Ground state of 26 particles with the Yukawa repulsion exp(−r)/r on a ring torus

26 identical classical particles lie on the torus (ρ − 2)² + z² = 1 (ρ is the distance from the z axis). Each of the 325 pairs adds v = exp(−r)/r, with r the straight-line distance. Enclose the lowest energy E₀ over all configurations.

Bounds are rounded outwards (lower ones down, upper ones up). Gaps come from the printed bounds, and shares of the gap are rounded so that they add up.

The tangent in r² at r = 4.33 gives v ≥ 0.011145 − 0.00043226r² (rounded outwards). All points lie in a ball of squared radius 9, so Σ_pairs r² ≤ 6084, and E₀ ≥ 0.99. A regular 26-gon at ρ = 3 has the distances 0.723, 1.436, 2.128, 2.788, 3.408, 3.979, 4.491, 4.938, 5.313, 5.61, 5.826, 5.956, 6. Unrounded, they give v = 0.671, 0.166, 0.0560, 0.0221, 0.00971, 0.00470, 0.00250, 0.00145, 0.000928, 0.000653, 0.000507, 0.000435, 0.000413, so E₀ ≤ 24.4.

The best of 600 numerical descents (point group C2), with its particles grouped by place on the meridian, and with distances and energies from the unrounded positions:
particles | ρ | z | azimuths φ (°) | nearest r | Σv within
6 | 1.53 to 2.22 | 0.88 to 1 | 35 116 169 217 270 333 | 1.57 to 1.66 | 0.5539
1 | 2.584 | 0.812 | 78 | 1.538 | 0
12 | 2.84 to 3 | −0.54 to 0.54 | 0 24 55 108 138 163 192 220 246 276 302 330 | 1.53 to 1.55 | 1.8195
1 | 2.584 | −0.812 | 84 | 1.538 | 0
6 | 1.53 to 2.22 | −1 to −0.88 | 47 127 190 253 306 353 | 1.57 to 1.66 | 0.5539
Pairs between rows add 0.2335 (1 with 2), 2.3956 (1 with 3), 0.0860 (1 with 4), 0.7908 (1 with 5), 0.3241 (2 with 3), 0.1167 (2 with 4), 0.0860 (2 with 5), 0.3241 (3 with 4), 2.3956 (3 with 5), 0.2335 (4 with 5). The total, verified and rounded up, gives E₀ ≤ 9.914.

Let K(x, x′) = Σ_m K_m(s, s′) cos m(φ − φ′), s being the place on the meridian. If each K_m is a positive semidefinite form in a few functions of s, then Σ_ij K, with i = j included, is a sum of squares. Subtracting it and sharing the one-body terms among the pairs gives E₀ ≥ 325 min [v − 2K(x, x′) + W(x) + W(x′)] with W = −K(x, x)/25. With functions adapted to the trial configuration above, a semidefinite program picks K at sampled positions, and the minimum is then bounded rigorously on small cells that cover all positions. Its dual, the relaxed optimum, is a pair distribution that no configuration need have. The table gives its (uncertified) particle count and mean z in zones cut midway between the rows above. Gaps are relative to 26a|v′(a)| = 9.08, with a = 1.55 the median nearest distance.
functions for m = 0, 1, … | relaxed optimum | lower bound | gap | seconds
4 3 2 1 | 1.13 at 0.88, 1.59 at 0.73, 21.18 at −0.01, 1.08 at −0.88, 1.02 at −0.82 | 5.65 | 47% | 4.9
6 4 3 2 2 1 | 6.31 at 0.96, 0.09 at 0.86, 13.23 at −0.01, 0.03 at −0.86, 6.34 at −0.96 | 8.32 | 18% | 5.7
8 7 5 4 3 3 2 1 1 | 5.12 at 0.96, 2.19 at 0.83, 11.97 at −0.03, 0.86 at −0.82, 5.86 at −0.97 | 9.674 | 2.6% | 5.7
10 9 9 7 7 5 5 4 3 2 2 1 | 5.64 at 0.94, 1.68 at 0.82, 11.39 at ≈0, 1.87 at −0.83, 5.42 at −0.94 | 9.858 | 0.62% | 15
12 11 11 11 9 8 7 6 5 4 4 3 2 2 1 | 5.87 at 0.94, 1.09 at 0.83, 12.03 at ≈0, 1.11 at −0.83, 5.9 at −0.94 | 9.868 | 0.51% | 28

Of the best kernel's gap of 0.046 (with shares from unrounded values), 17% is the trial's Σ_ij K, led by m = 1 (4%) and m = 0 (3%). Passing from sampled positions to whole cells loses 28%, and the rest is pairs above the minimum.

In all, 9.868 ≤ E₀ ≤ 9.914, a gap of 0.51% against the tangent's 98%.